Local energies for the Ising model in a tilted field on an open chain of three sites

The bonds ⟨ij⟩ are 1–2, 2–3. With Pauli matrices, H = Σ J ZᵢZⱼ − Σ h Xᵢ − Σ b Zᵢ. Enclose the lowest eigenvalue E₀ for
  (a) J = −3; h = 1; b = 1
  (b) J = −1; h = 2; b = 1
  (c) J = 1; h = 2; b = 2

Bounds are rounded outwards (lower ones down, upper ones up). Percentages come from the rounded numbers as printed.

(a) No off-diagonal element is positive, so by Perron–Frobenius some ground state is nonnegative and has every symmetry. Up to the site permutation (1 3), the amplitudes (with their weights) are ψ₁ on ↑↑↑ (1), ψ₂ on ↓↑↑ (2), ψ₃ on ↑↓↑ (1), ψ₄ on ↓↓↑ (2), ψ₅ on ↓↑↓ (1), ψ₆ on ↓↓↓ (1). The weight w counts the configurations that share an amplitude. H is symmetric for the squared norm Σ wψ², and ⟨H⟩ = Σ wψ(Hψ)/Σ wψ². On the amplitudes, H acts as
  (Hψ)₁ = −9ψ₁ − 2ψ₂ − ψ₃
  (Hψ)₂ = −ψ₁ − ψ₂ − ψ₄ − ψ₅
  (Hψ)₃ = −ψ₁ + 5ψ₃ − 2ψ₄
  (Hψ)₄ = −ψ₂ − ψ₃ + ψ₄ − ψ₆
  (Hψ)₅ = −2ψ₂ + 7ψ₅ − ψ₆
  (Hψ)₆ = −2ψ₄ − ψ₅ − 3ψ₆
The row sums are −12, −4, 2, −2, 4, −6, so E₀ ≥ −12 (Gershgorin).

For any positive ψ, the lowest level is a weighted average of the entry-by-entry ratios Hψ/ψ, as the overlap of ψ with that nonnegative ground state shows. So the least ratio is a lower bound (Barta), while ⟨H⟩ is an upper bound. ψ = (6, 1, 1, 1, 1, 1) gives Hψ = (−57, −9, −3, −2, 4, −6), with ratios −9.5, −9, −3, −2, 4, −6. The least gives E₀ ≥ −19/2 = −9.5, and ⟨H⟩ = (−342 − 18 − 3 − 4 + 4 − 6)/(36 + 2 + 1 + 2 + 1 + 1) = −369/43 ≤ −8.5813.

ψ = (20, 3, 2, 1, 1, 1) gives Hψ = (−188, −25, −12, −5, 0, −6), with ratios of about −9.4, −8.33, −6, −5, 0, −6. The least gives E₀ ≥ −47/5 = −9.4, and ⟨H⟩ = (−3760 − 150 − 24 − 10 − 6)/(400 + 18 + 4 + 2 + 1 + 1) = −1975/213 ≤ −9.2723.

ψ = (79, 10, 6, 2, 2, 1) gives Hψ = (−737, −93, −53, −15, −7, −9), with ratios of about −9.33, −9.3, −8.83, −7.5, −3.5, −9. The least gives E₀ ≥ −737/79 ≥ −9.3292, and ⟨H⟩ = (−58223 − 1860 − 318 − 60 − 14 − 9)/(6241 + 200 + 36 + 8 + 4 + 1) ≤ −9.3195.

Hence −9.3292 ≤ E₀ ≤ −9.3195, a gap of 3.0% of the trial energy's depth below the best unsymmetrized configuration (at −9). Numerically (uncertified) E₀ ≈ −9.32154, so the lower bound has 79% of the slack.

(b) Now
  (Hψ)₁ = −5ψ₁ − 4ψ₂ − 2ψ₃
  (Hψ)₂ = −2ψ₁ − ψ₂ − 2ψ₄ − 2ψ₅
  (Hψ)₃ = −2ψ₁ + ψ₃ − 4ψ₄
  (Hψ)₄ = −2ψ₂ − 2ψ₃ + ψ₄ − 2ψ₆
  (Hψ)₅ = −4ψ₂ + 3ψ₅ − 2ψ₆
  (Hψ)₆ = −4ψ₄ − 2ψ₅ + ψ₆
The row sums are −11, −7, −5, −5, −3, −5, so E₀ ≥ −11.

ψ = (6, 3, 3, 2, 2, 2) gives Hψ = (−48, −23, −17, −14, −10, −10), with ratios of about −8, −7.67, −5.67, −7, −5, −5. The least gives E₀ ≥ −8, and ⟨H⟩ = (−288 − 138 − 51 − 56 − 20 − 20)/(36 + 18 + 9 + 8 + 4 + 4) = −573/79 ≤ −7.2531.

ψ = (17, 8, 6, 4, 4, 3) gives Hψ = (−129, −58, −44, −30, −26, −21), with ratios of about −7.59, −7.25, −7.33, −7.5, −6.5, −7. The least gives E₀ ≥ −129/17 ≥ −7.5883, and ⟨H⟩ = (−2193 − 928 − 264 − 240 − 104 − 63)/(289 + 128 + 36 + 32 + 16 + 9) = −632/85 ≤ −7.4352.

ψ = (76, 34, 26, 17, 16, 12) gives Hψ = (−568, −252, −194, −127, −112, −88), with ratios of about −7.47, −7.41, −7.46, −7.47, −7, −7.33. The least gives E₀ ≥ −142/19 ≥ −7.4737, and ⟨H⟩ = (−43168 − 17136 − 5044 − 4318 − 1792 − 1056)/(5776 + 2312 + 676 + 578 + 256 + 144) ≤ −7.4434.

Hence −7.4737 ≤ E₀ ≤ −7.4434, a gap of 1.2% of the trial energy's depth below the best unsymmetrized configuration (at −5). Numerically E₀ ≈ −7.4443, so the lower bound has 97% of the slack.

(c) Now
  (Hψ)₁ = −4ψ₁ − 4ψ₂ − 2ψ₃
  (Hψ)₂ = −2ψ₁ − 2ψ₂ − 2ψ₄ − 2ψ₅
  (Hψ)₃ = −2ψ₁ − 4ψ₃ − 4ψ₄
  (Hψ)₄ = −2ψ₂ − 2ψ₃ + 2ψ₄ − 2ψ₆
  (Hψ)₅ = −4ψ₂ − 2ψ₆
  (Hψ)₆ = −4ψ₄ − 2ψ₅ + 8ψ₆
The row sums are −10, −8, −10, −4, −6, 2, so E₀ ≥ −10.

ψ = (6, 4, 5, 2, 3, 1) gives Hψ = (−50, −30, −40, −16, −18, −6), with ratios of about −8.33, −7.5, −8, −8, −6, −6. The least gives E₀ ≥ −25/3 ≥ −8.3334, and ⟨H⟩ = (−300 − 240 − 200 − 64 − 54 − 6)/(36 + 32 + 25 + 8 + 9 + 1) = −288/37 ≤ −7.7837.

ψ = (9, 5, 8, 3, 3, 2) gives Hψ = (−72, −40, −62, −24, −24, −2), with ratios −8, −8, −7.75, −8, −8, −1. The least gives E₀ ≥ −8, and ⟨H⟩ = (−648 − 400 − 496 − 144 − 72 − 4)/(81 + 50 + 64 + 18 + 9 + 4) = −882/113 ≤ −7.8053.

ψ = (85, 47, 71, 26, 27, 10) gives Hψ = (−670, −370, −558, −204, −208, −78), with ratios of about −7.88, −7.87, −7.86, −7.85, −7.70, −7.8. The least gives E₀ ≥ −134/17 ≥ −7.8824, and ⟨H⟩ = (−56950 − 34780 − 39618 − 10608 − 5616 − 780)/(7225 + 4418 + 5041 + 1352 + 729 + 100) ≤ −7.8638.

Hence −7.8824 ≤ E₀ ≤ −7.8638, a gap of 0.48% of the trial energy's depth below the best unsymmetrized configuration (at −4). Numerically E₀ ≈ −7.8641, so the lower bound has 98% of the slack.